Charge transfer with six strictly correlated electrons on 7 sites of a simple cubic lattice

A finite lattice model has six electrons, at most two per site. The sites are A (0,0,0), B (0,0,1), C (2,0,0), D (2,0,1), E (2,1,1), F (3,1,1), G (2,0,2). The Coulomb pair energy 120/r is rounded to w = 120, 85, 69, 60, 54, 49, 42, 38, 36 at squared distances r² = 1, 2, 3, 4, 5, 6, 8, 10, 11. A pair on one site has w = 360. For 0 ≤ x ≤ 1 the mean occupations are ρ = A 0.75, B x, C x, D 1.75 − x, E 0.6, F 1.05, G 1.85 − x. A plan is a mixture of configurations (lists of occupied sites) with these means, and V(x) is the least mean repulsion of any plan.

The pair energies are
    A   B   C   D   E   F   G
A 360 120  60  54  49  36  42
B     360  54  60  54  38  54
C         360 120  85  69  60
D             360 120  85 120
E                 360 120  85
F                     360  69
G                         360

Lower bounds. For a potential u on the sites, let c be the least of repulsion minus summed u over the 357 configurations. Averaging over a plan gives V(x) ≥ c + Σ u_i ρ_i(x), a line of slope u_B + u_C − u_D − u_G. Each u below is optimal at the stated x, and a configuration that attains c is in brackets.
1. At x = 0, u = (0, 31, 171, 582, 302, 440, 519) has c = 1519 − 2425 = −906 (ADDEFG) and Σuρ = 2621.85 − 899x, so V ≥ 1715.85 − 899x.
2. At x = 1, u = (0, 19, 87, 198, 152, 309, 69) has c = 1124 − 765 = 359 (ABCDEF) and Σuρ = 889.8 − 161x, so V ≥ 1248.8 − 161x.
3. Lines 1 and 2 cross at x ≈ 0.63, where u = (0, 19, 87, 403, 152, 309, 344) has c = 1041 − 1162 = −121 (ABCDFG) and Σuρ = 1757.3 − 641x, so V ≥ 1636.3 − 641x.
4. Lines 1 and 3 cross at x ≈ 0.31, where u = (0, 26, 98, 450, 188, 329, 387) has c = 1357 − 1642 = −285 (ABDDFG) and Σuρ = 1961.7 − 713x, so V ≥ 1676.7 − 713x.
5. Lines 2 and 3 cross at x ≈ 0.81, where u = (0, 19, 87, 198, 152, 309, 315) has c = 1041 − 928 = 113 (ABCDFG) and Σuρ = 1344.9 − 407x, so V ≥ 1457.9 − 407x.
6. Lines 1 and 4 cross at x ≈ 0.21, where u = (0, 28, 171, 543, 263, 404, 480) has c = 1519 − 2233 = −714 (ADDEFG) and Σuρ = 2420.25 − 824x, so V ≥ 1706.25 − 824x.
7. Lines 3 and 4 cross at x ≈ 0.56, where u = (0, 19, 87, 428, 177, 322, 369) has c = 1357 − 1566 = −209 (ABDDFG) and Σuρ = 1875.95 − 691x, so V ≥ 1666.95 − 691x.
8. Lines 3 and 5 cross at x ≈ 0.76, where u = (0, 19, 87, 227, 152, 309, 344) has c = 1041 − 986 = 55 (ABCDFG) and Σuρ = 1449.3 − 465x, so V ≥ 1504.3 − 465x.
9. Lines 1 and 6 cross at x ≈ 0.13, where u = (0, 31, 171, 546, 266, 404, 483) has c = 1519 − 2245 = −726 (ADDEFG) and Σuρ = 2432.85 − 827x, so V ≥ 1706.85 − 827x.
10. Lines 4 and 6 cross at x ≈ 0.27, where u = (0, 26, 98, 468, 188, 329, 405) has c = 1357 − 1696 = −339 (ABDDFG) and Σuρ = 2026.5 − 749x, so V ≥ 1687.5 − 749x.
11. Lines 4 and 7 cross at x ≈ 0.44, where u = (0, 19, 91, 436, 181, 322, 373) has c = 1357 − 1586 = −229 (ABDDFG) and Σuρ = 1899.75 − 699x, so V ≥ 1670.75 − 699x.
12. Lines 3 and 7 cross at x ≈ 0.61, where u = (0, 19, 87, 416, 165, 322, 357) has c = 1357 − 1530 = −173 (ABDDFG) and Σuρ = 1825.55 − 667x, so V ≥ 1652.55 − 667x.

Upper bounds. At both ends, and wherever the highest line changes, a plan attains it:
x = 0: 0.35 ADDFGG + 0.25 ADEFGG + 0.2 DDEFGG + 0.15 ADDEFG + 0.05 DDFFGG costs 0.35·1736 + 0.25·1456 + 0.2·2038 + 0.15·1519 + 0.05·2176 = 1715.85.
Lines 1 and 9, x = 9/72 = 0.125: 0.35 ADDFGG + 0.25 ADEFGG + 0.15 ADDEFG + 0.125 CDEFGG + 0.075 BDDEFG + 0.05 BDDFFG costs 0.35·1736 + 0.25·1456 + 0.15·1519 + 0.125·1627 + 0.075·1550 + 0.05·1688 = 1603.475.
Lines 9 and 6, x = 0.6/3 = 0.2: 0.3 ADDEFG + 0.25 ADEFGG + 0.2 ADDFGG + 0.15 BCDFGG + 0.05 BDDFFG + 0.05 CDEFGG costs 0.3·1519 + 0.25·1456 + 0.2·1736 + 0.15·1392 + 0.05·1688 + 0.05·1627 = 1541.45.
Lines 6 and 10, x = 18.75/75 = 0.25: 0.35 ADDEFG + 0.25 ADEFGG + 0.25 BCDFGG + 0.1 ADDFGG + 0.05 ADDFFG costs 0.35·1519 + 0.25·1456 + 0.25·1392 + 0.1·1736 + 0.05·1660 = 1500.25.
Lines 10 and 4, x = 10.8/36 = 0.3: 0.35 ADDEFG + 0.25 ADEFGG + 0.25 BCDFGG + 0.05 ABDDFG + 0.05 ACDFGG + 0.05 ADDFFG costs 0.35·1519 + 0.25·1456 + 0.25·1392 + 0.05·1357 + 0.05·1366 + 0.05·1660 = 1462.8.
Lines 4 and 11, x = 5.95/14 = 0.425: 0.25 ADEFGG + 0.25 BCDEFG + 0.175 ABDDFG + 0.175 ACDFGG + 0.1 ADDEFG + 0.05 ADDFFG costs 0.25·1456 + 0.25·1193 + 0.175·1357 + 0.175·1366 + 0.1·1519 + 0.05·1660 = 1373.675.
Lines 11 and 7, x = 3.8/8 = 0.475: 0.25 ADEFGG + 0.25 BCDEFG + 0.225 ABDDFG + 0.125 ACDFGG + 0.1 ACDEFG + 0.05 ADDFFG costs 0.25·1456 + 0.25·1193 + 0.225·1357 + 0.125·1366 + 0.1·1174 + 0.05·1660 = 1338.725.
Lines 7 and 12, x = 14.4/24 = 0.6: 0.25 ABDEFG + 0.25 ACDFGG + 0.25 BCDEFG + 0.1 ABDDFG + 0.1 ACDEFG + 0.05 ADDFFG costs 0.25·1106 + 0.25·1366 + 0.25·1193 + 0.1·1357 + 0.1·1174 + 0.05·1660 = 1252.35.
Lines 12 and 3, x = 16.25/26 = 0.625: 0.25 ABDEFG + 0.225 ACDFGG + 0.2 BCDEFG + 0.15 ACDEFG + 0.125 ABDDFG + 0.05 BCDFFG costs 0.25·1106 + 0.225·1366 + 0.2·1193 + 0.15·1174 + 0.125·1357 + 0.05·1350 = 1235.675.
Lines 3 and 8, x = 132/176 = 0.75: 0.25 ABCDFG + 0.25 ABDEFG + 0.2 BCDEFG + 0.15 ACDEFG + 0.1 ACDFGG + 0.05 BCDFFG costs 0.25·1041 + 0.25·1106 + 0.2·1193 + 0.15·1174 + 0.1·1366 + 0.05·1350 = 1155.55.
Lines 8 and 5, x = 46.4/58 = 0.8: 0.35 ABCDFG + 0.2 ABDEFG + 0.2 BCDEFG + 0.15 ACDEFG + 0.05 ACEFGG + 0.05 BCDFFG costs 0.35·1041 + 0.2·1106 + 0.2·1193 + 0.15·1174 + 0.05·1291 + 0.05·1350 = 1132.3.
Lines 5 and 2, x = 209.1/246 = 0.85: 0.35 ABCDFG + 0.2 BCDEFG + 0.15 ABDEFG + 0.15 ACDEFG + 0.1 ABCEFG + 0.05 BCDFFG costs 0.35·1041 + 0.2·1193 + 0.15·1106 + 0.15·1174 + 0.1·995 + 0.05·1350 = 1111.95.
x = 1: 0.35 ABCDFG + 0.25 ABCEFG + 0.2 BCDEFG + 0.15 ABCDEF + 0.05 BCDFFG costs 0.35·1041 + 0.25·995 + 0.2·1193 + 0.15·1124 + 0.05·1350 = 1087.8.
Mixing neighbouring plans attains it in between, so V is exact throughout. Its greatest sag below its end-to-end chord is 89.26, and relative to that the largest gap was 94% with 2 lines, 20% with 3, 12% with 4, 6.9% with 5, 2.9% with 6, 2.4% with 7, 1.4% with 8 or 9 and 0.35% with 10 or 11.

At a kink two potentials are optimal, so their difference stops a combination of counts n from fluctuating:
x | slope | in every optimal plan
0.125 | −899 → −827 | n(ABC) = 1
0.2 | −827 → −824 | n(ACF) = 2
0.25 | −824 → −749 | 75n(A) + 73n(B) + 2n(C) = 75, and also n(AB) = 1
0.3 | −749 → −713 | n(DG) = 3
0.425 | −713 → −699 | n(A) − n(DG) = −2
0.475 | −699 → −691 | n(ABF) − n(D) = 1
0.6 | −691 → −667 | n(DEG) = 3
0.625 | −667 → −641 | n(ABC) = 2
0.75 | −641 → −465 | n(D) = 1
0.8 | −465 → −407 | n(DG) = 2
0.85 | −407 → −161 | n(G) = 1
For any bias b between −407 and −161, V(x) − bx is least at x = 0.85.